A sum of squares for free fermions on a graph of six sites and eight bonds

The c are fermion operators, and n = c†c. There are N particles. Enclose the lowest eigenvalue E₀ of
  (a) H = 2n₁ + 2n₅ + (c†₁c₂ + c†₁c₃ + c†₂c₃ + c†₂c₄ + c†₃c₅ + c†₃c₆ + c†₄c₆ + c†₅c₆ + h.c.); N = 2
  (b) H = −n₁ + 2n₃ − n₅ + (c†₁c₂ + c†₁c₃ + c†₂c₃ + c†₂c₄ + c†₃c₅ + c†₃c₆ + c†₄c₆ + c†₅c₆ + h.c.); N = 4

Bounds are rounded outwards (lower ones down, upper ones up). Unless stated otherwise, percentages come from the rounded numbers as printed.

(a) The aim is to write the energy as a constant plus squares A†A, whose means cannot be negative. H is unchanged by complex conjugation and the site permutation (1 5)(2 6). Average the ground state over the group that these generate, and write ≃ between operators that then have equal means. Then H ≃ 4n₁ + 4c†₁c₂ + 4c†₁c₃ + 4c†₂c₃ + 4c†₂c₄. Take
  A₁ = 3c₂ + c₃ + 3c₄ + c₆
    A₁†A₁ = 9n₂ + n₃ + 9n₄ + n₆ + (3c†₂c₃ + 9c†₂c₄ + 3c†₂c₆ + 3c†₃c₄ + c†₃c₆ + 3c†₄c₆ + h.c.) ≃ 10n₂ + n₃ + 9n₄ + 8c†₂c₃ + 24c†₂c₄ + 6c†₂c₆ + 6c†₃c₄
  A₂ = 9c₁ + 4c₂ + 4c₃
    A₂†A₂ = 81n₁ + 16n₂ + 16n₃ + (36c†₁c₂ + 36c†₁c₃ + 16c†₂c₃ + h.c.) ≃ 81n₁ + 16n₂ + 16n₃ + 72c†₁c₂ + 72c†₁c₃ + 32c†₂c₃
  A₃ = c†₂ − c†₃ − c†₄ + c†₆
    A₃†A₃ = 4 − n₂ − n₃ − n₄ − n₆ + (c†₂c₃ + c†₂c₄ − c†₂c₆ − c†₃c₄ + c†₃c₆ + c†₄c₆ + h.c.) ≃ 4 − 2n₂ − n₃ − n₄ + 4c†₂c₃ + 4c†₂c₄ − 2c†₂c₆ − 2c†₃c₄
  (Σn − 2) ≃ −2 + 2n₁ + 2n₂ + n₃ + n₄, whose mean is 0
Let W = 2A₁†A₁ + A₂†A₂ + 6A₃†A₃ − 12(Σn − 2), and compare it with the energy term by term:
operator | coefficient in W | in 18H
c†₁c₂ | 72 | 72
c†₁c₃ | 72 | 72
c†₂c₃ | 2·8 + 32 + 6·4 = 72 | 72
c†₂c₄ | 2·24 + 6·4 = 72 | 72
n₁ | 81 − 12·2 = 57 | 72
n₂ | 2·10 + 16 + 6·(−2) − 12·2 = 0 | 0
c†₂c₆ | 2·6 + 6·(−2) = 0 | 0
n₃ | 2 + 16 + 6·(−1) − 12 = 0 | 0
c†₃c₄ | 2·6 + 6·(−2) = 0 | 0
n₄ | 2·9 + 6·(−1) − 12 = 0 | 0
1 | 6·4 − 12·(−2) = 48 | 0
So 18H ≃ W − 48 + 15n₁. As ⟨W⟩ ≥ 0 and products of n's have means in [0, 1] and the other terms in [−½, ½], E₀ ≥ −8/3 ≥ −2.6667.

For an upper bound, fill the orthogonal orbitals (−2, 1, 4, −2, −2, 1) and (0, −1, 1, 1, 0, −1). Then γᵢⱼ = ⟨c†ᵢcⱼ⟩ is the sum of vᵢvⱼ/|v|² over the orbitals v, so γ₁₁ = γ₅₅ = 2/15, γ₂₂ = γ₆₆ = 17/60, γ₃₃ = 47/60, γ₄₄ = 23/60, γ₁₂ = γ₅₆ = −1/15, γ₁₃ = γ₃₅ = −4/15, γ₂₃ = γ₃₆ = −7/60, γ₂₄ = γ₄₆ = −19/60. This gives 4·(−1/15) + 4·(−4/15) + 4·(−7/60) + 4·(−19/60) = −46/15 from the hopping and 4·(2/15) = 8/15 from the site terms. So ⟨H⟩ = −38/15 ≤ −2.5333.

Hence −2.6667 ≤ E₀ ≤ −2.5333, a gap of 4.3% of the energy that the trial state gains by hopping (3.067). Numerically (uncertified) E₀ ≈ −2.5616, so the lower bound has 79% of the slack. Of the unrounded lower bound's slack in the ground state, in shares rounded to add up, the squares in turn hold 2%, 9%, 0%, and the leftover terms 89%.

(b) Average as before. Then H ≃ −2n₁ + 2n₃ + 4c†₁c₂ + 4c†₁c₃ + 4c†₂c₃ + 4c†₂c₄. Take
  A₁ = 3c₁ + 4c₂ + 8c₃ + 2c₄ + 3c₅ + 3c₆
    A₁†A₁ = 9n₁ + 16n₂ + 64n₃ + 4n₄ + 9n₅ + 9n₆ + (12c†₁c₂ + 24c†₁c₃ + 6c†₁c₄ + 9c†₁c₅ + 9c†₁c₆ + 32c†₂c₃ + 8c†₂c₄ + 12c†₂c₅ + 12c†₂c₆ + 16c†₃c₄ + 24c†₃c₅ + 24c†₃c₆ + 6c†₄c₅ + 6c†₄c₆ + 9c†₅c₆ + h.c.) ≃ 18n₁ + 25n₂ + 64n₃ + 4n₄ + 42c†₁c₂ + 96c†₁c₃ + 24c†₁c₄ + 18c†₁c₅ + 42c†₁c₆ + 112c†₂c₃ + 28c†₂c₄ + 24c†₂c₆ + 32c†₃c₄
  A₂ = 8c†₁ + c†₂ − 4c†₃ − 4c†₄ + 5c†₆
    A₂†A₂ = 122 − 64n₁ − n₂ − 16n₃ − 16n₄ − 25n₆ − (8c†₁c₂ − 32c†₁c₃ − 32c†₁c₄ + 40c†₁c₆ − 4c†₂c₃ − 4c†₂c₄ + 5c†₂c₆ + 16c†₃c₄ − 20c†₃c₆ − 20c†₄c₆ + h.c.) ≃ 122 − 64n₁ − 26n₂ − 16n₃ − 16n₄ − 16c†₁c₂ + 64c†₁c₃ + 64c†₁c₄ − 80c†₁c₆ + 48c†₂c₃ + 48c†₂c₄ − 10c†₂c₆ − 32c†₃c₄
  A₃ = c†₁ − c†₂ + 4c†₄ + 7c†₅ − 7c†₆
    A₃†A₃ = 116 − n₁ − n₂ − 16n₄ − 49n₅ − 49n₆ + (c†₁c₂ − 4c†₁c₄ − 7c†₁c₅ + 7c†₁c₆ + 4c†₂c₄ + 7c†₂c₅ − 7c†₂c₆ − 28c†₄c₅ + 28c†₄c₆ + 49c†₅c₆ + h.c.) ≃ 116 − 50n₁ − 50n₂ − 16n₄ + 100c†₁c₂ − 64c†₁c₄ − 14c†₁c₅ + 28c†₁c₆ + 64c†₂c₄ − 14c†₂c₆
  (Σn − 4) ≃ −4 + 2n₁ + 2n₂ + n₃ + n₄, whose mean is 0
Let W = 3A₁†A₁ + 3A₂†A₂ + 4A₃†A₃ + 100(Σn − 4):
operator | in W | in 120H
c†₁c₂ | 3·42 + 3·(−16) + 4·100 = 478 | 480
c†₁c₃ | 3·96 + 3·64 = 480 | 480
c†₂c₃ | 3·112 + 3·48 = 480 | 480
c†₂c₄ | 3·28 + 3·48 + 4·64 = 484 | 480
n₁ | 3·18 + 3·(−64) + 4·(−50) + 100·2 = −138 | −240
n₃ | 3·64 + 3·(−16) + 100 = 244 | 240
c†₁c₄ | 3·24 + 3·64 + 4·(−64) = 8 | 0
c†₁c₅ | 3·18 + 4·(−14) = −2 | 0
c†₁c₆ | 3·42 + 3·(−80) + 4·28 = −2 | 0
n₂ | 3·25 + 3·(−26) + 4·(−50) + 100·2 = −3 | 0
c†₂c₆ | 3·24 + 3·(−10) + 4·(−14) = −14 | 0
c†₃c₄ | 3·32 + 3·(−32) = 0 | 0
n₄ | 3·4 + 3·(−16) + 4·(−16) + 100 = 0 | 0
1 | 3·122 + 4·116 + 100·(−4) = 430 | 0
So 120H ≃ W − 430 − 102n₁ + 3n₂ − 4n₃ + 2c†₁c₂ − 8c†₁c₄ + 2c†₁c₅ + 2c†₁c₆ − 4c†₂c₄ + 14c†₂c₆. Thus E₀ ≥ (−430 − 102 − 4 − 1 − 4 − 1 − 1 − 2 − 7)/120 = −23/5 = −4.6.

For an upper bound, take the state (unnormalized; a ket lists its sites' occupations, and its own creation operators stand in the order of those sites):
  |111100⟩ + 2|111010⟩ − 2|111001⟩ + 4|110110⟩ + 7|110011⟩ − |101101⟩ − 2|101011⟩ − 4|100111⟩ + |011110⟩ + 2|011011⟩ + |001111⟩ on sites 1, 2, 3, 4, 5 and 6, with ⟨c†₁c₂⟩ = ⟨c†₅c₆⟩ = −4/101, ⟨c†₁c₃⟩ = ⟨c†₃c₅⟩ = −22/101, ⟨c†₂c₃⟩ = ⟨c†₃c₆⟩ = −14/101, ⟨c†₂c₄⟩ = ⟨c†₄c₆⟩ = −32/101, ⟨n₁⟩ = ⟨n₅⟩ = 95/101, ⟨n₃⟩ = 20/101
This gives 4·(−4/101) + 4·(−22/101) + 4·(−14/101) + 4·(−32/101) = −288/101 from the hopping and −2·(95/101) + 2·(20/101) = −150/101 from the site terms. So ⟨H⟩ = −438/101 ≤ −4.3366.

Hence −4.6 ≤ E₀ ≤ −4.3366, a gap of 9.2% of the energy that the trial state gains by hopping (2.851). Numerically E₀ ≈ −4.3615, so the lower bound has 91% of the slack. The squares hold 9%, under 1%, 0%, and the leftover terms 91%.